Choosing moments to bound the energy of a C₁₀H₁₀ non-Kekulé diradical with one square in the Pariser–Parr–Pople model

The molecule is C₁₀H₁₀, with the SMILES [CH2]C=CC=C1C(=C)C=C1[CH2]. Its 10 carbons, numbered in that order, have one π orbital each, and the 10 bonds are 1–2–…–7, 8–9–10, 5–9 and 6–8. The Hamiltonian is H = −t Σ hᵢⱼ + U Σ nᵢ↑nᵢ↓ + Σ Vᵢⱼ(nᵢ − 1)(nⱼ − 1), where hᵢⱼ = Σσ (c†ᵢσ cⱼσ + h.c.) hops along a bond. Here t = 2.4 eV and U = 11.26 eV. The geometry is idealized as flat, with bonds of 1.4 Å, regular rings, radial bonds from the rings and 120° angles in the chains; 1–2–3–4, 2–3–4–5 and 3–4–5–9 are trans. The last sum has each pair of atoms once. At r Å apart, Vᵢⱼ is Ohno's form U/√(1 + (Ur/14.4)²) rounded to 0.01 eV, which at the shortest distances gives 7.59 eV at 1.40 Å, 6.11 eV at 1.98 Å and 5.25 eV at 2.425 Å.

E₀ is the lowest energy of this finite lattice model with 10 π electrons. Which of 10 families of constraints raise a lower bound on it most?

Bounds are rounded outwards (lower ones down, upper ones up), and in the table of candidates, shares between 1.5% and 2% are rounded down. Unless stated otherwise, gaps and percentages come from the printed numbers.

The Hückel levels are ±5.680, ±3.914, ±2.400, ±2.062 and 0 (twice) eV, so 10 free electrons leave an open shell, with two in the two orbitals at 0 eV, at a total of −28.11 eV. With the interaction, the best determinant found, with Sᶻ = 1, gives E₀ ≤ −18.818 eV, and a Lanczos vector of spin 1 over 63,504 determinants gives E₀ ≤ −19.924 eV. Their difference, 1.106 eV, serves as the correlation energy.

A ground state makes the matrix ⟨A†B⟩ positive semidefinite for A, B in any list of operators, and has ⟨A†(Σnᵢ − 10)⟩ = 0, so the least ⟨H⟩ under these conditions is a lower bound. The first list has 1, cᵢσ, nᵢ, nᵢ↑nᵢ↓, cᵢ↑cᵢ↓, the spins Sᵢ and their adjoints. Averaging over spin rotations and particle–hole conjugation leaves 214 unknown moments, and the bound is −28.114 eV, which up to rounding is no better than dropping the interaction. No state has the optimal moments found. They make atom 2 empty, single and double with probabilities p₀ = 0.000, p₁ = 1.000 and p₂ = 0.000, for which Cauchy–Schwarz limits √(⟨h₁₂⟩² + ⟨h₂₃⟩²) to √(8p₁)(√p₀ + √p₂) = 0.00, yet they have √(1.620² + 1.102²) = 1.96.

At atom 5 the equations of motion are
  [c₅↑, H] = −2.4c₄↑ − 2.4c₆↑ − 2.4c₉↑ + 11.26n₅↓c₅↑ + φc₅↑,
  [n₅↓c₅↑, H] = 11.26n₅↓c₅↑ + φn₅↓c₅↑ − 2.4(n₅↓c₄↑ − S⁻₅c₄↓ + c†₄↓c₅↑c₅↓) − 2.4(n₅↓c₆↑ − S⁻₅c₆↓ + c†₆↓c₅↑c₅↓) − 2.4(n₅↓c₉↑ − S⁻₅c₉↓ + c†₉↓c₅↑c₅↓),
where φ = 7.59(n₄ − 1) + 7.59(n₆ − 1) + 7.59(n₉ − 1) + 6.11(n₈ − 1) + … is the potential of the other atoms.
They suggest some of these 10 candidates, each taken together with adjoints, spin-rotated images and i ↔ j:
- Hubbard operators: nᵢ↓cᵢ↑ on the 10 atoms
- bond hops: c†ᵢσ cⱼσ′ on the 10 bonds
- spin-dressed electrons: Sᶻᵢcⱼ↑ + S⁻ᵢcⱼ↓ on the 10 bonds
- pair-dressed holes: c†ⱼ↓cᵢ↑cᵢ↓ on the 10 bonds
- electron triples: cᵢ↑cᵢ↓cⱼ↑ on the 10 bonds
- exchange operators: Sᵢ·Sⱼ on the 10 bonds
- distant spin dressings: Sᶻᵢcₖ↑ + S⁻ᵢcₖ↓ on the 11 pairs i, k two bonds apart
- distant pair dressings: c†ₖ↓cᵢ↑cᵢ↓ on the 11 pairs i, k two bonds apart
- two-site density matrices: ρ ⪰ 0 on the 10 bonds
- three-site density matrices: ρ ⪰ 0 on the 13 connected triples

Each round tries every candidate left. The table gives the share of the remaining gap that it closes, and the best is kept. A row ends when its family is kept. We stop after six rounds. Figures for sets whose bounds aren't printed use unrounded values.

candidate | round 1 | round 2 | round 3 | round 4 | round 5 | round 6
Hubbard operators | 53% | 15% | 10% | 2% | 5%
bond hops | 71%
spin-dressed electrons | 0% | 32%
pair-dressed holes | 32% | 7% | 28% | 9%
electron triples | 0% | 10% | 4% | 2% | 2% | 1.8%
exchange operators | 0% | 0% | 0.3% | 0% | 0% | 0%
distant spin dressings | 0% | 1.6% | 1% | 1% | 3% | 8%
distant pair dressings | 0% | 0% | <0.1% | 1.9% | 3% | 5%
two-site density matrices | 25% | 1.6% | 19% | 0% | 0% | 0%
three-site density matrices | 53% | 23% | 44%

round | added | moments | largest block | seconds for the kept set | E₀ ≥ | gap/correlation energy
1 | bond hops | 459 | 21 | 0.2 | −22.276 | 213%
2 | spin-dressed electrons | 613 | 30 | 0.3 | −21.522 | 144%
3 | three-site density matrices | 986 | 30 | 1.7 | −20.823 | 81%
4 | pair-dressed holes | 1232 | 50 | 2.5 | −20.743 | 74%
5 | Hubbard operators | 1374 | 60 | 3.1 | −20.703 | 70%
6 | distant spin dressings | 1913 | 82 | 4.6 | −20.643 | 65%

The spin-dressed electrons work together with the bond hops: they raise the bound by under 0.001 eV in round 1, but by 0.754 eV in round 2. Once the bond hops are in, the gain from three-site density matrices falls from 4.334 eV to 0.539 eV. Leaving one family out of the final set multiplies its gap by 2.6 (bond hops), 1.74 (spin-dressed electrons), 1.27 (three-site density matrices), 1.16 (pair-dressed holes), 1.10 (Hubbard operators) and 1.08 (distant spin dressings).

Here are some uncertified moments of the optima found, beside the trial state's. Some spin correlations are left out.

moment | round 1 | round 2 | round 6 | trial state
⟨n₁↑n₁↓⟩ | 0.134 | 0.136 | 0.136 | 0.142
⟨n₂↑n₂↓⟩ | 0.179 | 0.186 | 0.180 | 0.185
⟨n₃↑n₃↓⟩ | 0.163 | 0.176 | 0.167 | 0.165
⟨n₄↑n₄↓⟩ | 0.170 | 0.183 | 0.183 | 0.185
⟨n₅↑n₅↓⟩ | 0.160 | 0.179 | 0.185 | 0.169
⟨h₁₂⟩ | 1.534 | 1.525 | 1.517 | 1.578
⟨h₂₃⟩ | 1.063 | 1.065 | 1.021 | 0.953
⟨h₃₄⟩ | 1.257 | 1.247 | 1.237 | 1.248
⟨h₄₅⟩ | 1.263 | 1.227 | 1.206 | 1.207
⟨h₅₆⟩ | 0.866 | 0.834 | 0.780 | 0.681
⟨S₁·S₂⟩ | – | −0.340 | −0.366 | −0.384
⟨S₂·S₃⟩ | – | −0.166 | −0.190 | −0.157
⟨S₃·S₄⟩ | – | −0.216 | −0.261 | −0.255
⟨S₄·S₅⟩ | – | −0.207 | −0.237 | −0.238

The mean occupations per one-electron orbital, each rounded on its own, are:

level | round 1 | round 2 | round 6 | trial state
−5.680 | 1.988 | 1.984 | 1.979 | 1.971
−3.914 | 1.986 | 1.966 | 1.956 | 1.951
−2.400 | 2.000 | 1.957 | 1.925 | 1.894
−2.062 | 1.964 | 1.950 | 1.881 | 1.874
0.000 | 1.000 | 1.000 | 1.000 | 1.000
2.062 | 0.036 | 0.050 | 0.119 | 0.126
2.400 | 0.000 | 0.043 | 0.074 | 0.106
3.914 | 0.014 | 0.033 | 0.044 | 0.049
5.680 | 0.012 | 0.016 | 0.021 | 0.029

With the multipliers checked in interval arithmetic, the families kept give −20.643 ≤ E₀ ≤ −19.924 eV. For the plain Hubbard model on the same graph, in units of t, here is the bracket with the first list and Hubbard operators, and the share of it that one more family closes.

model | Hubbard, U = 1t | Hubbard, U = 2t | Hubbard, U = 4t
E₀ ≤ | −9.580 | −7.840 | −5.425
E₀ ≥ | −9.912 | −8.475 | −6.431
bond hops | 0.2% | 2% | 3%
spin-dressed electrons | 62% | 60% | 56%
pair-dressed holes | 10% | 8% | 7%
electron triples | 0% | 0% | 0%
exchange operators | 0% | 0% | 0%
distant spin dressings | 42% | 37% | 31%
distant pair dressings | 10% | 6% | 3%
two-site density matrices | 0% | 0% | 0%
three-site density matrices | 10% | 17% | 26%